The best order of 6 unequal parallel dipoles on a ring

6 classical particles move on a circle of radius 1: 1 of kind A (moment q = 1), 4 of kind B (moment q = 2) and 1 of kind C (moment q = 4). A pair at chord distance r adds qq′/r³. Find the order in the ground state, and enclose its energy E₀.

Bounds, including the cost of other orders, are rounded outwards (lower ones down, upper ones up), and the closest rival's energy down and its slack up. Percentages come from the printed bounds.

Clusters first. Each pair is best off diametrically opposite, which gives AB 4 × 0.25, AC 1 × 0.5, BB 6 × 0.5, BC 4 × 1. So E₀ ≥ 8.5. The sum of a triple's three such pair energies has the minimum (certified as below) ABB 1.503 (×6), ABC 2.531 (×4), BBB 2.309 (×4), BBC 3.771 (×6). Each pair lies in 4 triples, and dividing the total by 4 gives E₀ ≥ 12.75. The 15 clusters of 4, divided by 6, give 18.04. The 6 clusters of 5, divided by 4, give 24.40.

In a fixed cyclic order a pair's angle θ stays between 0 and 2π, and with r = 2 sin(θ/2) its energy has a second derivative of at least (3/32)qq′. Under shifts δ with Σqδ = 0, the pairs' Taylor terms ½ × (3/32)qq′(δ − δ′)² add up to (39/64)Σqδ², as Σq = 13. So trial angles with net torques G (per radian) bound their whole order by E ≥ E_trial − Σ (16/39)G²/q. Take ABBBBC at 0, 51, 110.2, 169.6, 229.2, 299.6 degrees. For each later particle, a row gives the distance, the pair energy and the torque on that particle, each calculated from the angles.
A₁ | 0.861, 3.1332, 9.8533 | 1.64, 0.4532, 0.4742 | 1.992, 0.2531, 0.0346 | 1.818, 0.3326, −0.2284 | 1.006, 3.9284, −10.1245
B₂ | 0.988, 4.149, 10.9553 | 1.72, 0.7865, 0.7005 | 2, 0.5002, 0.0118 | 1.652, 1.7738, −1.815
B₃ | 0.991, 4.111, 10.811 | 1.723, 0.7816, 0.6906 | 1.993, 1.0102, −0.1246
B₄ | 0.994, 4.0735, 10.6691 | 1.813, 1.3433, 0.9396
B₅ | 1.153, 5.221, 11.1019
particle | G | slack
A₁ | −0.0092 | 3.5×10⁻⁵
B₂ | 0.0007 | 1.0×10⁻⁷
B₃ | 0.0525 | 0.00057
B₄ | −0.0626 | 0.00080
B₅ | 0.0412 | 0.00035
C₆ | −0.0226 | 5.2×10⁻⁵
The rows' pair energies sum to 8.1005 + 7.2095 + 5.9028 + 5.4168 + 5.221. The minimum for ABBBBC is therefore in [31.8487, 31.8506].

trial for ABBBBC | lower | upper | gap/E₀
equal spacing | −15 | 34 | 154%
equilibrium rounded to 5° | 31.21 | 31.87 | 2.1%
equilibrium rounded to 1° | 31.37 | 31.86 | 1.5%
equilibrium rounded to 0.1° | 31.8487 | 31.8506 | 0.0060%
Measured from the final upper bound, the cluster bounds leave 73%, 60%, 43% and 23%.

The closest rival, ABBBCB, taken at 0, 50.4, 109.5, 169, 239.3, 309.4, has the torques −0.033, 0.059, −0.033, −0.011, 0.053, −0.034, so it can't go below its energy less its slack, 32.050 − 0.002 = 32.048. Certifying all 3 orders (up to rotation and reflection) at their equilibria, in interval arithmetic, took under 0.01 s.
rank | order | spacings, each to the nearest degree | E, at least
1 | ABBBBC | 51, 59, 59, 60, 70, 60 | 31.8505
2 | ABBBCB | 50, 59, 60, 70, 70, 51 | 32.050
3 | ABBCBB | 50, 59, 70, 70, 59, 50 | 32.071
The first equilibrium's energy is at most 31.8506. So 31.8505 ≤ E₀ ≤ 31.8506, and the ground state is ABBBBC. Any inequivalent order costs at least 0.19 more, about 0.60% of E₀.